A ground-state mean from energy bounds: the XYZ model on an open chain of three sites

Each site has a spin ½ with Pauli matrices X, Y, Z, and a string is a product of these. Enclose ⟨O⟩ in any ground state, for
  (a) H = −4X₁X₂ − 4X₂X₃ − 2Y₁Y₂ − 2Y₂Y₃ + 3Z₁Z₂ + 3Z₂Z₃
    O = Y₁Y₂
  (b) H = −3X₁X₂ − 3X₂X₃ − Y₁Y₂ − Y₂Y₃ + Z₁Z₂ + Z₂Z₃
    O = Y₂Y₃
  (c) H = X₁X₂ + X₂X₃ + Y₁Y₂ + Y₂Y₃ + Z₁Z₂ + Z₂Z₃
    O = −Y₁Y₂ − Y₂Y₃
  (d) H = 2X₁X₂ + 2X₂X₃ + Y₁Y₂ + Y₂Y₃ + Z₁Z₂ + Z₂Z₃
    O = −Y₁Y₂ − Y₂Y₃

Bounds are rounded outwards (lower ones down, upper ones up). Percentages come from the rounded numbers as printed.

(a) For an upper bound, take the state (unnormalized, with Z = 1 on ↑):
  3|↑↑↓⟩ + 6|↑↓↑⟩ − |↑↓↓⟩ + 3|↓↑↑⟩ − 2|↓↑↓⟩ − |↓↓↑⟩ + |↓↓↓⟩ on sites 1, 2 and 3, with ⟨X₁X₂⟩ = ⟨X₂X₃⟩ = 46/61, ⟨Y₁Y₂⟩ = ⟨Y₂Y₃⟩ = 34/61, ⟨Z₁Z₂⟩ = ⟨Z₂Z₃⟩ = −39/61
This gives ⟨H⟩ = −4·(46/61) − 4·(46/61) − 2·(34/61) − 2·(34/61) + 3·(−39/61) + 3·(−39/61) = −738/61 ≤ −12.0983.

If K = H + λO has ⟨K⟩ ≥ L in every state, then in a ground state λ⟨O⟩ is at least L minus the trial energy.

For λ = 2, K = −4X₁X₂ − 4X₂X₃ − 2Y₂Y₃ + 3Z₁Z₂ + 3Z₂Z₃. On any set of mutually anticommuting strings P, Σ⟨P⟩² ≤ 1, because the operator Σ⟨P⟩P has the mean Σ⟨P⟩² and squares to that same number. These inequalities can be added with weights. The weighted sets
  4 × {X₂X₃, Z₁Z₂}
  3 × {X₁X₂, Z₂Z₃}
  2 × {X₁X₂, Y₂Y₃}
add up to 5⟨X₁X₂⟩² + 4⟨X₂X₃⟩² + 2⟨Y₂Y₃⟩² + 4⟨Z₁Z₂⟩² + 3⟨Z₂Z₃⟩² ≤ 9. By Cauchy–Schwarz, with each squared coupling divided by its coefficient in that sum,
  ⟨K⟩² ≤ 9·(16/5 + 16/4 + 4/2 + 9/4 + 9/3) = 2601/20,
so ⟨O⟩ ≥ (−√(2601/20) + 12.0983)/2 ≥ 0.347.

For λ = −4, K = −4X₁X₂ − 4X₂X₃ − 6Y₁Y₂ − 2Y₂Y₃ + 3Z₁Z₂ + 3Z₂Z₃. The weighted sets
  3 × {X₂X₃, Z₁Z₂}
  3 × {X₂X₃, Y₁Y₂}
  1 × {X₁X₂, Z₂Z₃}
  3 × {Y₁Y₂, Z₂Z₃}
  3 × {X₁X₂, Y₂Y₃}
add up to 4⟨X₁X₂⟩² + 6⟨X₂X₃⟩² + 6⟨Y₁Y₂⟩² + 3⟨Y₂Y₃⟩² + 3⟨Z₁Z₂⟩² + 4⟨Z₂Z₃⟩² ≤ 13. By Cauchy–Schwarz,
  ⟨K⟩² ≤ 13·(16/4 + 16/6 + 36/6 + 4/3 + 9/3 + 9/4) = 1001/4,
so ⟨O⟩ ≤ (√(1001/4) − 12.0983)/4 ≤ 0.931.

Hence 0.347 ≤ ⟨O⟩ ≤ 0.931, which is 29% of [−1, 1]. Numerically (uncertified) ⟨O⟩ ≈ 0.591.

(b) For an upper bound, take the state:
  |↑↑↑⟩ − 2|↑↑↓⟩ − 3|↑↓↑⟩ + 2|↑↓↓⟩ − 2|↓↑↑⟩ + 3|↓↑↓⟩ + 2|↓↓↑⟩ − |↓↓↓⟩ on sites 1, 2 and 3, with ⟨X₁X₂⟩ = ⟨X₂X₃⟩ = 8/9, ⟨Y₁Y₂⟩ = ⟨Y₂Y₃⟩ = 4/9, ⟨Z₁Z₂⟩ = ⟨Z₂Z₃⟩ = −4/9
This gives ⟨H⟩ = −3·(8/9) − 3·(8/9) − 4/9 − 4/9 − 4/9 − 4/9 = −64/9 ≤ −7.1111.

For λ = 1, K = −3X₁X₂ − 3X₂X₃ − Y₁Y₂ + Z₁Z₂ + Z₂Z₃. The weighted sets
  3 × {X₂X₃, Z₁Z₂}
  3 × {X₂X₃, Y₁Y₂}
  5 × {X₁X₂, Z₂Z₃}
add up to 5⟨X₁X₂⟩² + 6⟨X₂X₃⟩² + 3⟨Y₁Y₂⟩² + 3⟨Z₁Z₂⟩² + 5⟨Z₂Z₃⟩² ≤ 11. By Cauchy–Schwarz,
  ⟨K⟩² ≤ 11·(9/5 + 9/6 + 1/3 + 1/3 + 1/5) = 275/6,
so ⟨O⟩ ≥ (−√(275/6) + 64/9) ≥ 0.341.

For λ = −3/2, K = −3X₁X₂ − 3X₂X₃ − Y₁Y₂ − (5/2)Y₂Y₃ + Z₁Z₂ + Z₂Z₃. The weighted sets
  4 × {X₂X₃, Z₁Z₂}
  4 × {X₂X₃, Y₁Y₂}
  3 × {X₁X₂, Z₂Z₃}
  7 × {X₁X₂, Y₂Y₃}
add up to 10⟨X₁X₂⟩² + 8⟨X₂X₃⟩² + 4⟨Y₁Y₂⟩² + 7⟨Y₂Y₃⟩² + 4⟨Z₁Z₂⟩² + 3⟨Z₂Z₃⟩² ≤ 18. By Cauchy–Schwarz,
  ⟨K⟩² ≤ 18·(9/10 + 9/8 + 1/4 + (25/4)/7 + 1/4 + 1/3) = 9453/140,
so ⟨O⟩ ≤ (√(9453/140) − 64/9)/(3/2) ≤ 0.738.

Hence 0.341 ≤ ⟨O⟩ ≤ 0.738, which is 20% of [−1, 1]. Numerically ⟨O⟩ ≈ 0.485.

(c) For an upper bound, take the state:
  |↑↓↓⟩ − 2|↓↑↓⟩ + |↓↓↑⟩ on sites 1, 2 and 3, with ⟨X₁X₂⟩ = ⟨Y₁Y₂⟩ = ⟨Z₁Z₂⟩ = ⟨X₂X₃⟩ = ⟨Y₂Y₃⟩ = ⟨Z₂Z₃⟩ = −2/3
This gives ⟨H⟩ = −2/3 − 2/3 − 2/3 − 2/3 − 2/3 − 2/3 = −4.

For λ = 1, K = X₁X₂ + X₂X₃ + Z₁Z₂ + Z₂Z₃. The weighted sets
  1 × {X₂X₃, Z₁Z₂}
  1 × {X₁X₂, Z₂Z₃}
add up to ⟨X₁X₂⟩² + ⟨X₂X₃⟩² + ⟨Z₁Z₂⟩² + ⟨Z₂Z₃⟩² ≤ 2. By Cauchy–Schwarz,
  ⟨K⟩² ≤ 2·(1 + 1 + 1 + 1) = 8,
so ⟨O⟩ ≥ (−√8 + 4) ≥ 1.171.

For λ = −3/2, K = X₁X₂ + X₂X₃ + (5/2)Y₁Y₂ + (5/2)Y₂Y₃ + Z₁Z₂ + Z₂Z₃. The weighted sets
  1 × {X₂X₃, Y₁Y₂}
  1 × {Y₁Y₂, Z₂Z₃}
  1 × {X₁X₂, Y₂Y₃}
  1 × {Y₂Y₃, Z₁Z₂}
add up to ⟨X₁X₂⟩² + ⟨X₂X₃⟩² + 2⟨Y₁Y₂⟩² + 2⟨Y₂Y₃⟩² + ⟨Z₁Z₂⟩² + ⟨Z₂Z₃⟩² ≤ 4. By Cauchy–Schwarz,
  ⟨K⟩² ≤ 4·(1 + 1 + (25/4)/2 + (25/4)/2 + 1 + 1) = 41,
so ⟨O⟩ ≤ (√41 − 4)/(3/2) ≤ 1.603.

Hence 1.171 ≤ ⟨O⟩ ≤ 1.603, which is 11% of [−2, 2]. Numerically ⟨O⟩ ≈ 1.333.

(d) For an upper bound, take the state:
  |↑↑↑⟩ − 4|↑↓↓⟩ + 7|↓↑↓⟩ − 4|↓↓↑⟩ on sites 1, 2 and 3, with ⟨X₁X₂⟩ = ⟨X₂X₃⟩ = −32/41, ⟨Y₁Y₂⟩ = ⟨Z₁Z₂⟩ = ⟨Y₂Y₃⟩ = ⟨Z₂Z₃⟩ = −24/41
This gives ⟨H⟩ = 2·(−32/41) + 2·(−32/41) − 24/41 − 24/41 − 24/41 − 24/41 = −224/41 ≤ −5.4634.

For λ = 1, K = 2X₁X₂ + 2X₂X₃ + Z₁Z₂ + Z₂Z₃. The weighted sets
  1 × {X₂X₃, Z₁Z₂}
  1 × {X₁X₂, Z₂Z₃}
add up to ⟨X₁X₂⟩² + ⟨X₂X₃⟩² + ⟨Z₁Z₂⟩² + ⟨Z₂Z₃⟩² ≤ 2. By Cauchy–Schwarz,
  ⟨K⟩² ≤ 2·(4 + 4 + 1 + 1) = 20,
so ⟨O⟩ ≥ (−√20 + 5.4634) ≥ 0.991.

For λ = −2, K = 2X₁X₂ + 2X₂X₃ + 3Y₁Y₂ + 3Y₂Y₃ + Z₁Z₂ + Z₂Z₃. The weighted sets
  2 × {X₂X₃, Y₁Y₂}
  1 × {Y₁Y₂, Z₂Z₃}
  2 × {X₁X₂, Y₂Y₃}
  1 × {Y₂Y₃, Z₁Z₂}
add up to 2⟨X₁X₂⟩² + 2⟨X₂X₃⟩² + 3⟨Y₁Y₂⟩² + 3⟨Y₂Y₃⟩² + ⟨Z₁Z₂⟩² + ⟨Z₂Z₃⟩² ≤ 6. By Cauchy–Schwarz,
  ⟨K⟩² ≤ 6·(4/2 + 4/2 + 9/3 + 9/3 + 1 + 1) = 72,
so ⟨O⟩ ≤ (√72 − 5.4634)/2 ≤ 1.511.

Hence 0.991 ≤ ⟨O⟩ ≤ 1.511, which is 13% of [−2, 2]. Numerically ⟨O⟩ ≈ 1.155.